A ladder of bounds on the lowest ¹Σ⁺, ³Σ⁺ and ³Π levels of BLiH⁷⁺ (line with spacings R and 2R, R = 0.8 bohr)

Two electrons move in the continuum around fixed nuclei: Li, B and H lie on a line in that order, with spacings R and 2R, where R = 0.8. In atomic units Ĥ = h₁ + h₂ + 1/r₁₂, with h = −∇²/2 − 3/r_Li − 5/r_B − 1/r_H. Energies omit the nuclear repulsion, 15/0.8 + 5/1.6 + 3/2.4 = 23.125. The point group is C∞v, of whose rotations about the z axis only multiples of 45° are used to sort the states. In each of the sectors ¹Σ⁺ (totally symmetric), ³Σ⁺ and ³Π (transforming like x), the levels are E₀ ≤ E₁ ≤ …, with each multiplet counted once. Enclose E₀.

Bounds are rounded outwards (lower ones and ρ down, upper ones up). Percentage gaps come from the printed numbers.

The simplest bound unites the centres. With the hydrogen-like g_A = −∇²/2 − 9/r_A, h = (1/3)g_Li + (5/9)g_B + (1/9)g_H, so dropping the repulsion and filling each g's shells gives at least −81 for singlets (1s²) and −50.625 for triplets (1s 2s). The states of h below −1.96 are counted by the eigenvalues above 1 of its Birman–Schwinger kernel. Expanding that in 1950 Sturmians, with a bound on the rest, shows that eigenvalue number 31 is at most 0.961, so there are only 30: 10×σ + 6×π + 3×δ + φ. Gaussian orbitals |i⟩ approximate those, and 3×σ + 2×π more allow for correlation. Bounds on their residuals prove h ≥ Σ eᵢ|i⟩⟨i| − 1.96(1 − P), where P projects on all 37. These are the main ones used below, with their radius about the centre of charge, their mean inverse distance from each kind of centre (which shows where they sit) and their e:

orbital | √⟨r²⟩ | ⟨1/r_Li⟩ | ⟨1/r_B⟩ | ⟨1/r_H⟩ | e
1σ | 0.360 | 1.36 | 4.90 | 0.61 | −16.988
2σ | 0.798 | 3.24 | 1.61 | 0.45 | −10.393
1π | 0.892 | 1.15 | 1.45 | 0.54 | −6.723
3σ | 1.14 | 0.75 | 1.38 | 0.86 | −6.089
4σ | 1.2 | 1.17 | 1.08 | 0.70 | −4.789
5σ | 1.6 | 1.08 | 0.86 | 0.51 | −4.338
2π | 1.4 | 0.94 | 0.90 | 0.55 | −4.184
3π | 1.9 | 0.63 | 0.76 | 0.48 | −3.468
4π | 2.2 | 0.57 | 0.55 | 0.60 | −2.609

¹Σ⁺ has 13·14/2 (σ⊗σ) + 8·9/2 (π⊗π) + 3·4/2 (δ⊗δ) + 1·2/2 (φ⊗φ) = 134 configurations. ³Σ⁺ has 13·12/2 (σ⊗σ) + 8·7/2 (π⊗π) + 3·2/2 (δ⊗δ) = 109 configurations. ³Π has 13·8 (σ⊗π) + 8·3 (π⊗δ) + 3·1 (δ⊗φ) = 131 configurations. Without repulsion a configuration has its bare energy, the sum of its e. A state with an electron outside P is only known to lie above −16.988 − 1.96 = −18.948, a ceiling on every bound from these orbitals. Bazley's projection restores part of the repulsion: by Cauchy–Schwarz, 1/r₁₂ is at least the operator that is (Q r₁₂ Q)⁻¹ on a set Q of configurations and 0 elsewhere, so that replacement lowers every level.

Alone in Q, a configuration is lifted by 1/⟨r₁₂⟩, which is less than its true ⟨1/r₁₂⟩, while the others stay at their bare energies. The lowest few are:

sector | configuration | bare | ⟨r₁₂⟩ | bare + 1/⟨r₁₂⟩ | ⟨1/r₁₂⟩
¹Σ⁺ | (1σ)² | −16.988 − 16.988 = −33.976 | 0.4503 | −31.76 | 3.05
¹Σ⁺ | 1σ 2σ | −16.988 − 10.393 = −27.381 | 0.7997 | −26.13 | 1.67
¹Σ⁺ | 1σ 3σ | −16.988 − 6.089 = −23.077 | 1.068 | −22.14 | 1.31
¹Σ⁺ | 1σ 4σ | −16.988 − 4.789 = −21.777 | 1.188 | −20.94 | 1.07
³Σ⁺ | 1σ 2σ | −16.988 − 10.393 = −27.381 | 0.8926 | −26.26 | 1.27
³Σ⁺ | 1σ 3σ | −16.988 − 6.089 = −23.077 | 1.097 | −22.17 | 1.08
³Σ⁺ | 1σ 4σ | −16.988 − 4.789 = −21.777 | 1.199 | −20.94 | 0.991
³Σ⁺ | 1σ 5σ | −16.988 − 4.338 = −21.326 | 1.608 | −20.70 | 0.765
³Π | 1σ 1π | −16.988 − 6.723 = −23.711 | 0.9263 | −22.63 | 1.28
³Π | 1σ 2π | −16.988 − 4.184 = −21.172 | 1.343 | −20.43 | 0.877
³Π | 1σ 3π | −16.988 − 3.468 = −20.456 | 1.826 | −19.91 | 0.698
³Π | 1σ 4π | −16.988 − 2.609 = −19.597 | 2.066 | −19.11 | 0.553

With Q made of all configurations of the lowest orbitals (14 s in all), each sector's first two levels are bounded as follows:

orbitals | size of Q in ¹Σ⁺ | E₀ ≥ | E₁ ≥ | size of Q in ³Σ⁺ | E₀ ≥ | E₁ ≥ | size of Q in ³Π | E₀ ≥ | E₁ ≥
1 | 1 | −31.756 | −27.381 | 0 | −27.381 | −23.077 | 0 | −23.711 | −21.172
2 | 3 | −31.692 | −26.056 | 1 | −26.261 | −23.077 | 0 | −23.711 | −21.172
4 | 4 | −31.682 | −26.055 | 1 | −26.261 | −23.077 | 2 | −22.630 | −21.172
5 | 7 | −31.635 | −26.051 | 3 | −26.249 | −22.160 | 3 | −22.622 | −21.172
7 | 16 | −31.620 | −25.997 | 10 | −26.222 | −22.156 | 5 | −22.621 | −21.172
12 | 25 | −31.604 | −25.994 | 16 | −26.216 | −22.121 | 14 | −22.611 | −20.456
18 | 47 | −31.594 | −25.991 | 34 | −26.215 | −22.116 | 36 | −22.575 | −20.415
30 | 83 | −31.581 | −25.976 | 63 | −26.206 | −22.106 | 81 | −22.562 | −20.390
33 | 101 | −31.559 | −25.956 | 79 | −26.202 | −22.104 | 101 | −22.559 | −20.367
37 | 134 | −31.350 | −25.846 | 109 | −26.149 | −22.058 | 131 | −22.507 | −20.360

For a normalized ψ of K symmetrized correlated Gaussians, λ = ⟨Ĥ⟩ is an upper bound and r = (Ĥ − λ)ψ is the residual. If λ < ρ ≤ E₁, then (Ĥ − E₀)(Ĥ − ρ) ≥ 0, which gives Temple's E₀ ≥ λ − ‖r‖²/(ρ − λ). Even with half its kinetic energy, h is certified to stay above −32. So with T the electrons' kinetic energy and any s > 0, Ĥ + c ≥ (T + s)/2 for c = 64 + s/2. Dividing the product by Ĥ + c discounts the residual's short wavelengths, and gives the weighted bound E₀ ≥ λ − μ(ρ + c)/(ρ − λ) for a certified μ ≥ 2⟨r|(T + s)⁻¹|r⟩. Both norms are rounded up far enough to cover the rounding of λ.

¹Σ⁺ has ρ = −25.846, s = 20 and c = 74:

K | λ | ‖r‖² | μ | Temple's bound | weighted bound | seconds
4 | −30.819 | 201 | 0.455 | −71.3 | −35.225 | 0.05
8 | −31.029 | 104 | 0.119 | −51.1 | −32.135 | 0.1
16 | −31.078 | 48.4 | 0.0237 | −40.33 | −31.297 | 0.2
32 | −31.0878 | 30.0 | 0.00304 | −36.82 | −31.1158 | 0.5
64 | −31.08903 | 10.2 | 0.000242 | −33.04 | −31.09126 | 1.5
128 | −31.089125 | 3.84 | 1.64×10⁻⁵ | −31.822 | −31.089276 | 5.1
256 | −31.0891308 | 2.42 | 1.84×10⁻⁶ | −31.551 | −31.0891477 | 20

In the last row ρ − λ = 5.2431308, so the weighted bound subtracts 1.84×10⁻⁶·48.154/5.2431308 ≤ 0.0000169.

³Σ⁺ has ρ = −22.058, s = 20 and c = 74:

K | λ | ‖r‖² | μ | Temple's bound | weighted bound | seconds
4 | −25.816 | 160 | 0.451 | −68.4 | −32.050 | 0.04
8 | −26.030 | 105 | 0.155 | −52.5 | −28.057 | 0.1
16 | −26.105 | 63.6 | 0.0436 | −41.9 | −26.665 | 0.2
32 | −26.1230 | 27.3 | 0.00541 | −32.84 | −26.1922 | 0.5
64 | −26.12529 | 10.8 | 0.000464 | −28.79 | −26.13122 | 1.4
128 | −26.125464 | 4.73 | 3.96×10⁻⁵ | −27.29 | −26.125970 | 5.2
256 | −26.1254770 | 1.99 | 5.60×10⁻⁶ | −26.615 | −26.1255486 | 20

In the last row ρ − λ = 4.0674770, so the weighted bound subtracts 5.60×10⁻⁶·51.942/4.0674770 ≤ 0.0000716.

³Π has ρ = −20.36, s = 20 and c = 74 (its Gaussians also reach ³Φ, which Bazley's bound puts above −18.948):

K | λ | ‖r‖² | μ | Temple's bound | weighted bound | seconds
4 | −22.266 | 124 | 0.275 | −87.4 | −30.006 | 0.08
8 | −22.419 | 76.8 | 0.0920 | −59.8 | −24.816 | 0.2
16 | −22.462 | 43.3 | 0.0222 | −43.1 | −23.029 | 0.4
32 | −22.4729 | 17.7 | 0.00322 | −30.86 | −22.5547 | 0.9
64 | −22.4743 | 7.64 | 0.000504 | −26.09 | −22.4871 | 2.6
128 | −22.47455 | 3.04 | 0.000129 | −23.92 | −22.47783 | 8.7
256 | −22.474597 | 2.70 | 2.54×10⁻⁵ | −23.76 | −22.475242 | 34

In the last row ρ − λ = 2.114597, so the weighted bound subtracts 2.54×10⁻⁵·53.64/2.114597 ≤ 0.000645.

Here are the lower bounds together. In brackets is each one's gap to the best upper bound, relative to the ionization energy (the ion's ground energy, from a separate trial function, less this level's upper bound: −16.983 + 31.089 = 14.106 for ¹Σ⁺, −16.983 + 26.125 = 9.142 for ³Σ⁺, −16.983 + 22.474 = 5.491 for ³Π).

method | ¹Σ⁺ | ³Σ⁺ | ³Π
united centres | −81 (354%) | −50.625 (268%) | −50.625 (513%)
bare | −33.976 (20%) | −27.381 (14%) | −23.711 (23%)
Bazley, one configuration | −31.756 (4.7%) | −26.261 (1.5%) | −22.632 (2.9%)
Bazley, 37 orbitals | −31.350 (1.8%) | −26.149 (0.26%) | −22.507 (0.59%)
Temple | −31.551 (3.3%) | −26.615 (5.4%) | −23.76 (23%)
weighted | −31.0891477 (0.00012%) | −26.1255486 (0.00078%) | −22.475242 (0.012%)
E₀ ∈ | [−31.0891477, −31.0891308] | [−26.1255486, −26.1254770] | [−22.475242, −22.474597]

³Σ⁺ − ¹Σ⁺ is in [4.9635822, 4.9636707], and the first row whose bound on ³Σ⁺ proves that order is "bare". ³Π − ¹Σ⁺ is in [8.6138888, 8.6145507], and the first row whose bound on ³Π proves that order is "bare". Adding 23.125 for the centres puts ¹Σ⁺ above −7.965, at least 14.007 above separated ground-state B³⁺ + Li³⁺ + H⁺ (at most −(5 − 5/16)² ≤ −21.972, by a screened 1s² trial function). Adding 23.125 for the centres puts ³Σ⁺ above −3.001, at least 13.999 above separated ground-state B⁴⁺ + Li²⁺ + H⁺ (−25/2 − 9/2 = −17). The lowest triplet is ³Σ⁺, as the same methods give ³Π ≥ −22.475242, ³Δ ≥ −19.989 and at least −18.948 in every other sector. The last trial functions have these means, which are not bounds (Σ runs over the electrons, and equivalent centres are averaged):

state | kinetic energy | r₁₂ | 1/r₁₂ | Σ1/r_Li | Σ1/r_B | Σ1/r_H
¹Σ⁺ | 21.338 | 0.505 | 2.705 | 2.829 | 9.087 | 1.209
³Σ⁺ | 19.586 | 0.920 | 1.227 | 4.574 | 6.432 | 1.057
³Π | 15.763 | 1.00 | 1.182 | 2.476 | 6.172 | 1.132